Zero-point isotope shift between ⁸⁸Sr²⁸Si and ⁸⁸Sr²⁹Si

The ³Σ⁻ state of ⁸⁸Sr²⁸Si, not rotating and with electron spin ignored, is modelled in cm⁻¹ on the whole line by

H = −1.14383 d²/dx² + V, V = 10650y² + 800y³ + 100y⁴ − 200y⁵, y = 1 − e⁻ˣ < 1.

Here x = 1.2(r − 2.953) for a bond length r in Å, and the reduced mass 21.2226 u gives the kinetic coefficient K = 1.14383. V was fitted to B3LYP/def2-TZVPP energies from 2.65 to 3.42 Å (rms error 0.3 cm⁻¹ about its unrounded minimum) and made to keep a single well outside that range; the rounded numbers define H.

For ⁸⁸Sr²⁹Si (reduced mass 21.7929 u) V is the same and K = 1.11389. With E(K) the lowest eigenvalue, bound Δ = E(1.14383) − E(1.11389), and the rms spread of r in ⁸⁸Sr²⁸Si. All claims are about this model, not about experiment.

Bounds, including derived ones and any figure marked "at least", are rounded outwards (lower ones down, upper ones up). Percentages of Δ come from the printed bounds, and ⟨V⟩ is the printed upper bound less the kinetic energy.

Sturm's theorem gives V ≥ 10159.9(y + 0.0005)² − 0.055, a Morse curve, so at each K used below

E(K) ≥ 1.0005√(10159.9K) − K/4 − 0.055.

This is 107.51 for ⁸⁸Sr²⁸Si and 106.10 for ⁸⁸Sr²⁹Si. The state exp(−px − be⁻ˣ) has kinetic energy Kp/2. For ⁸⁸Sr²⁸Si, p = 96.06 and b = 96.5 give 54.93815 and ⟨V⟩ ≈ 55.17314, so E ≤ 110.11129, with energy variance 0.5275. For ⁸⁸Sr²⁹Si, p = 97.36 and b = 97.8 give 54.22417 and ⟨V⟩ ≈ 54.43985, so E ≤ 108.66402, with energy variance 0.5104. From V ≥ 10180(y + 0.002)² − 1, the next levels are at least 320.7 and 316.5. Temple's inequality subtracts 0.5275/210.59 and 0.5104/207.84, leaving the lower bounds 110.10878 and 108.66156.

Subtracting gives −1.2 ≤ Δ ≤ 4.1 with the Morse bound, which does not even fix the sign. But H is linear in K, so E(K) is concave, and the slope Δ/0.02994 lies between those of chords reaching a distance h further out on either side, to fictitious masses. Errors in E are then multiplied by 0.02994/h, while curvature costs more as h grows. With h = 0.6, the Morse formula gives E(1.74383) ≥ 132.68 and E(0.51389) ≥ 72.1, so

(132.68 − 110.11129)/0.6 ≤ Δ/0.02994 ≤ (108.66402 − 72.1)/0.6, or 1.12 ≤ Δ ≤ 1.83.

The table repeats this with three grades of bound on E, each also calculated at the fictitious masses. The last multiplies the trial state by a sextic in y (6 ms per mass), which gives [110.1104870, 110.1104871] and [108.6632345, 108.6632346] for the two real ones.

Δ from | Morse | Temple | Temple, 7 functions
subtraction | [−1.2, 4.1] | [1.4447, 1.4498] | [1.4472524, 1.4472526]
h = 0.6 | [1.12, 1.83] | [1.28, 1.74] | [1.28, 1.74]
h = 0.2 | [0.95, 1.88] | [1.37, 1.53] | [1.37, 1.53]
h = 0.04 | [−0.6, 3.4] | [1.423, 1.473] | [1.425, 1.471]
h = 0.01 | [−7, 10] | [1.427, 1.468] | [1.434, 1.461]
h = 0.002 | [−38, 40] | [1.399, 1.495] | [1.437, 1.458]

With the Morse bound, chords at h = 0.6 narrow the width from 366% of Δ to 49%. With Temple's, subtraction (0.35% of Δ) beats the best chords (2.8%, at h = 0.01). With 7 functions, subtraction (1.4×10⁻⁵% of Δ) beats the best chords (1.5%, at h = 0.002). The table's best ends give 1.4472524 ≤ Δ ≤ 1.4472526 cm⁻¹. The harmonic rule √10650·(√1.14383 − √1.11389) = 1.454073 is too high by at least 0.0068; less the Morse term 0.02994/4 it is 1.446588, too low by at least 0.00066.

The slope dE/dK is ⟨−d²/dx²⟩. Chords to K = 1.14383 ± 0.001, with 11 functions, put it between 48.0079 and 48.0291, so Heisenberg's inequality gives Var x ≥ 1/(4·48.0291). In the other direction, the sum rule Σₙ(Eₙ − E₀)|x₀ₙ|² = 1.14383 gives Var x ≤ 1.14383/(E₁ − E₀). From V ≥ 10200(y + 0.003)² − 2, E₂ ≥ 532, and Lehmann's method with 10 functions proves E₁ − E₀ ≥ 218.718. Dividing by the scale 1.2 Å⁻¹, the rms spread of r in ⁸⁸Sr²⁸Si lies in [6.012, 6.027] pm. A grid solution has 6.020 pm, with 0.45% of the sum rule beyond n = 1 (both uncertified). The harmonic value 5.9987 pm is too low by at least 0.013 pm.

Gaps and ratios use the printed bounds unless stated. Intermediate decimals and uncertified values are each rounded from full precision.